A spin-6 Bose gas with collision energies 0, 0, 0, 1, 2, 3, 5: bounds for all particle numbers

N bosons of spin f = 6 share one spatial mode, so each has 13 states. With n_F the number of pairs of total spin F = 0, 2, 4, 6, 8, 10, 12,
H = n₆ + 2 n₈ + 3 n₁₀ + 5 n₁₂.
Bound the ground-state energy E_N for every N, and the energy per pair e = lim 2E_N/N².

Bounds are rounded outwards (lower ones down, upper ones up), and the certificate's constant and x_F terms down. Gaps and percentages come from the printed numbers, and pair fractions are rounded to sum to 1.

The energy per pair is linear in the fractions x_F of pairs with each F, and any condensate bounds it from above. In one Zeeman state the x_F are squared Clebsch–Gordan coefficients, and the energies are about 5 for |6⟩, 4.043 for |5⟩, 3.482 for |4⟩, 3.019 for |3⟩, 2.632 for |2⟩, 2.485 for |1⟩ and 2.442 for |0⟩. The lowest has x = (1/13, 14/143, 252/2431, 400/3553, 350/2717, 15876/96577, 30492/96577). Among all superpositions of two Zeeman states, the following have the two lowest interior minima. The state √p |5⟩ + √(1 − p) |−2⟩ has at most (93/23) p² + 2.63217 (1 − p)² + 3.15495 p(1 − p), which is at most 2.3163 at p = 3/10. The state √p |3⟩ + √(1 − p) |−2⟩ has at most 3.01862 p² + 2.63217 (1 − p)² + 3.75425 p(1 − p), which is at most 2.3316 at p = 0.398. Varying all 13 amplitudes gives e ≤ 2.2933, with x ≈ (0.00004, 0.01256, 0.24887, 0.04623, 0.20404, 0.30115, 0.18711).

For k = 1, …, 12, the rank-k multipole's square, N + 2 Σ R_k(F) n_F with the 6j symbol R_k(F) = 13{6 6 F; 6 6 k}, isn't negative. So G_k = Σ R_k(F) x_F ≥ −1/(N − 1), which tends to 0. Minimizing over the x_F under such conditions bounds e from below. Start from e ≥ 0 at x₀ = 1, and each time impose the violated one that gains most. Only the closest runners-up are named, and bounds come from the unrounded minima.
1. G₁ = (−42 x₀ − 39 x₂ − 32 x₄ − 21 x₆ − 6 x₈ + 13 x₁₀ + 36 x₁₂)/42 is −1 there. Imposing G₁ ≥ 0 gives e ≥ 2.1333, at x₄ = 13/45 and x₁₀ = 32/45. In its place, G₃ (which was −1.0) would give no gain, G₅ (which was −1.0) would give no gain and G₇ (which was −1.0) would give no gain.
2. G₃ = (−308 x₀ − 184 x₂ + 19 x₄ + 140 x₆ + 58 x₈ − 132 x₁₀ + 121 x₁₂)/308 is −0.287 there. Imposing G₃ ≥ 0 gives e ≥ 2.2582, at x₄ ≈ 0.426, x₁₀ ≈ 0.306 and x₁₂ ≈ 0.268. In its place, G₄ (which was −0.13) would give 2.1934, G₂ (which was −0.15) would give 2.1846 and G₉ (which was −0.075) would give 2.1713.
3. G₄ = (47124 x₀ + 17136 x₂ − 17297 x₄ − 12600 x₆ + 16542 x₈ − 1584 x₁₀ + 9801 x₁₂)/47124 is −0.111 there. Imposing G₄ ≥ 0 gives e ≥ 2.2778, at x₄ ≈ 0.2882, x₈ ≈ 0.2226, x₁₀ ≈ 0.3066 and x₁₂ ≈ 0.1826. In its place, G₉ (which was −0.14) would give 2.2694.
4. G₉ = (−9044 x₀ + 4522 x₂ − 3192 x₄ + 1505 x₆ + 2762 x₈ + 349 x₁₀ + 4 x₁₂)/9044 is −0.0218 there. Imposing G₉ ≥ 0 gives e ≥ 2.2797, at x₄ ≈ 0.2481, x₆ ≈ 0.0394, x₈ ≈ 0.2238, x₁₀ ≈ 0.3255 and x₁₂ ≈ 0.1632. In its place, G₆ (which was −0.020) would give 2.2789.
5. G₂ = (770 x₀ + 609 x₂ + 280 x₄ − 105 x₆ − 370 x₈ − 275 x₁₀ + 484 x₁₂)/770 is −0.0364 there. Imposing G₂ ≥ 0 gives e ≥ 2.2887, at x₂ ≈ 0.014, x₄ ≈ 0.248, x₆ ≈ 0.042, x₈ ≈ 0.201, x₁₀ ≈ 0.315 and x₁₂ ≈ 0.180.
All 12 now hold. As Σ x_F = 1,
x₆ + 2 x₈ + 3 x₁₀ + 5 x₁₂ ≥ 2.28878 + 2.8512 G₁ + 0.23263 G₃ + 0.089396 G₄ + 0.53512 G₉ + 0.24992 G₂ + 0.99085 x₀,
so for every N, 2.28878 N(N − 1) − 3.958266 N ≤ 2E_N ≤ 2.2933 N(N − 1). This certificate is rounded.

Unrounded, the best condensate has, for k ≤ 8, G₁ ≈ 0, G₂ ≈ 0.0062, G₃ ≈ 0.012, G₄ ≈ 0.0013, G₅ ≈ 0.18, G₆ ≈ 0.010, G₇ ≈ 0.085, G₈ ≈ 0.18. With its energy rounded up to 2.2933, the excess of 0.00452 over 2.28878 comes from the certificate's terms (multiplier times value in the unrounded state), led by 0.23263·0.0117 for G₃ (60%), 0.24992·0.00619 for G₂ (34%) and 0.089396·0.00132 for G₄ (3%).

Any q of the bosons have at least the q-particle ground energy, so that energy per pair also bounds e. It can be taken for the plain H, or after subtracting the best multiples of the G_k.
q | levels | e ≥, plain | e ≥, with G_k | gap | time
2 | 7 | 0.0000 | 2.2887 | 1.6% | 1 ms
3 | 25 | 0.9603 | 2.2887 | 1.6% | 0.1 s
4 | 86 | 1.3326 | 2.2887 | 1.6% | 0.3 s
6 | 676 | 1.6940 | 2.2887 | 1.6% | 1 s
Gaps are shares of 235/91 − 2.2933, the gain over the mean pair energy. So 2.2887 ≤ e ≤ 2.2933. With the energy capped at that upper bound, the linear program proves that the optimal condensate has x₀ ≤ 0.005 and a spin per boson, √(42 G₁), of at most 0.26.

At finite N, the bounds on E_N are:
N | ≥ (same certificate) | ≥ (linear program at this N) | ≤ (diagonalization) | ≤ (condensate)
4 | 5.8 | 7.2 | 8.0 | 13.8
5 | 12.9 | 14.3 | 15.1 | 23.0
6 | 22.4 | 23.6 | 25.5 | 34.4
8 | 48.2 | 49.6 | 52.2 | 64.3
9 | 64.5 | 66.0 | 68.9 | 82.6